Slowest relaxation of a stirred mixture of 4 species

N particles react by
2A ⇌ A + B, k = 1 forward, 1 back
2A ⇌ 2B, k = 3 forward, 3 back
A + B ⇌ 2B, k = 3 forward, 3 back
A + C ⇌ A + D, k = 2 forward, 3 back
A + C ⇌ B + D, k = 4 forward, 6 back
A + D ⇌ B + C, k = 3 forward, 2 back
2C ⇌ C + D, k = 6 forward, 9 back
at rates k·nn′/N, or k·n(n − 1)/N for like reactants. Bound the master equation's least nonzero decay rate Δ, over all compositions, as N → ∞.

All bounds are rounded outwards (lower ones down, upper ones up). The percentage width comes from the printed bounds.

Write dp/dt = −Hp/N. Detailed balance holds at A:B:C:D = 3:3:3:2, so H is similar to a sum of positive terms hᵢⱼ, one for each pair of particles. It conserves n(C) + n(D). Two particles: H = [[8,−1,−6], [−2,4,−6], [−6,−3,12]] on AA,AB,BB; H = [[6,−3,0,−6], [−2,6,−2,0], [0,−3,2,0], [−4,0,0,6]] on AC,AD,BC,BD; H = [[12,−9], [−12,9]] on CC,CD; and H = 0 on any other pair. So a pair term has norm 21.

Upper bounds. The fractions obey a′ = −7a² − 2ab − 4ac − 3ad + 9b² + 2bc + 6bd, b′ = 7a² + 2ab + 4ac + 3ad − 9b² − 2bc − 6bd, c′ = −6ac + 6ad − 2bc + 6bd − 6c² + 9cd, d′ = 6ac − 6ad + 2bc − 6bd + 6c² − 9cd. Near an equilibrium, linear observables are eigenfunctions up to an error of order 1/√N, so each nonzero eigenvalue x of the linearized dynamics is at least Δ. Among the species present, its matrix is minus the Jacobian. For absent species it is instead minus the rate matrix of one such particle in that background, which counts as lost when a reaction leaves two of them. A search for equilibria with low x gave these examples. By composition A:B:C:D,
0:0:0:1 has [[6,0,0,0], [0,6,0,0], [0,0,9,0], [0,0,0,0]], x(x − 6)²(x − 9) = 0, so Δ ≤ 6.
1:1:0:0 has [[8,−8,0,0], [−8,8,0,0], [0,0,4,−6], [0,0,−4,6]], x²(x − 10)(x − 16) = 0, so Δ ≤ 10.
0:0:3:2 has [[18,−18,0,0], [−18,18,0,0], [0,0,18,−27], [0,0,−18,27]]/5, x²(5x − 36)(x − 9) = 0, so Δ ≤ 36/5.
1:1:6:4 has [[52,−52,2,−3], [−52,52,−2,3], [12,−12,44,−66], [−12,12,−44,66]]/12, x²(18x² − 321x + 1415) = 0, so Δ ≤ (107 − √129)/12 ≤ 7.971.
3:3:3:2 has [[66,−66,6,−9], [−66,66,−6,9], [6,−6,42,−63], [−6,6,−42,63]]/11, x²(121x² − 2607x + 13680) = 0, so Δ ≤ 9.043.
3:3:6:4 has [[84,−84,6,−9], [−84,84,−6,9], [12,−12,60,−90], [−12,12,−60,90]]/16, x²(8x − 69)(4x − 45) = 0, so Δ ≤ 69/8.

Lower bounds. H² sums products of pair terms that coincide (≥ 0), share one particle (T) or are disjoint (R ≥ 0). If T + tR ≥ κH for n particles and some fixed t, averaging over the n-subsets of N particles gives T + tR(n − 3)/(N − 3) ≥ κH(N − 2)/(n − 2). For large N the left side is at most H², so Δ ≥ κ/(n − 2). For n = 3, κ is the least generalized eigenvalue away from the zero mode. On the classes of connected states on which H acts:
AAA,AAB,ABB,BBB: H = [[24,−2,−6,0], [−6,16,−8,−18], [−18,−8,20,−18], [0,−6,−6,36]], T = [[390,−44,−134,144], [−132,266,−72,−450], [−402,−72,410,−612], [144,−150,−204,918]], κ³ − 57κ² + 1024κ − 5904 = 0, κ = 13.79
AAC,AAD,ABC,ABD,BBC,BBD: H = [[20,−6,−1,−6,−6,0], [−4,20,−2,−1,0,−6], [−2,−6,12,−3,−6,−12], [−8,−2,−2,16,−4,−6], [−6,0,−3,−3,16,0], [0,−6,−4,−3,0,24]], T = [[276,−150,−2,−117,−72,84], [−100,276,−18,−6,40,−120], [−4,−54,118,24,−72,−234], [−156,−12,16,198,−36,−144], [−72,60,−36,−27,104,54], [56,−120,−78,−72,36,360]], κ = 3.795
ACC,ACD,ADD,BCC,BCD,BDD: H = [[24,−12,0,0,−6,0], [−16,21,−6,−4,0,−12], [0,−2,12,0,−2,0], [0,−3,0,16,−9,0], [−8,0,−6,−12,17,0], [0,−4,0,0,0,12]], T = [[432,−315,108,108,−174,144], [−420,402,−126,−116,126,−252], [48,−42,72,32,−42,0], [108,−87,72,104,−108,36], [−232,126,−126,−144,198,0], [64,−84,0,16,0,72]], 58κ⁵ − 2392κ⁴ + 29036κ³ − 126554κ² + 156123κ + 75654 = 0, κ = −0.3664
CCC,CCD,CDD: H = [[36,−18,0], [−36,30,−18], [0,−12,18]], T = [[1188,−810,324], [−1620,1134,−486], [432,−324,162]], κ² − 42κ + 81 = 0, κ = 21 − 6√10
That proves nothing.
For n = 4, t = 1, κ is the least generalized eigenvalue away from the zero mode. On the classes of connected states on which H acts:
AAAA,AAAB,AABB,ABBB,BBBB: H = [[48,−3,−6,0,0], [−12,36,−10,−18,0], [−36,−15,36,−21,−36], [0,−18,−14,48,−36], [0,0,−6,−9,72]], T + R = [[1944,−180,−360,180,216], [−720,1392,−336,−960,1008], [−2160,−504,1728,−936,−2448], [720,−960,−624,2544,−3312], [216,252,−408,−828,4536]], κ = 30.78
the 8 states connected to AAAC: κ = 16.31
the 9 states connected to AACC: κ = 10.09
the 8 states connected to ACCC: κ = 3.284
CCCC,CCCD,CCDD,CDDD: H = [[72,−27,0,0], [−72,63,−36,0], [0,−36,48,−27], [0,0,−12,27]], T + R = [[5616,−3078,972,0], [−8208,5886,−3240,972], [2592,−3240,2916,−1458], [0,432,−648,486]], (κ − 42)(κ² − 105κ + 486) = 0, κ = 4.853
So Δ ≥ 1.64.

Lower bounds on Δ as n grows. Knabe's version uses only the n-particle gap ε and the pair term's norm, and the other columns are κ/(n − 2):
n | largest matrix | gap ε of H ≥ | Knabe (ε − 21)/(n − 2) | t = 0 | t = 1 | t = 100 | seconds
3 | 6 | 8.251 | none | fails (≈ −0.37) | fails (≈ −0.37) | fails (≈ −0.37) | 0.03
4 | 9 | 14.22 | none | 1.16 | 1.64 | 3.06 | 0.06
5 | 12 | 19.54 | none | 1.63 | 2.45 | 4.54 | 0.07
7 | 20 | 30.32 | 1.864 | 1.98 | 3.44 | 5.69 | 0.09
10 | 36 | 48.4 | 3.42 | 2.02 | 4.43 | 5.969 | 0.2
15 | 72 | 79.58 | 4.50 | 2.02 | 5.21 | 5.9905 | 0.3
25 | 182 | 140.1 | 5.17 | 2.02 | 5.59 | 5.9949 | 2

So 5.9949 ≤ Δ ≤ 6, a width of 0.085% of the upper bound. A worst state (uncertified) at n = 25, t = 100 has mean composition 1:3:≈0:96%, against 0:0:0:100% for the best equilibrium above.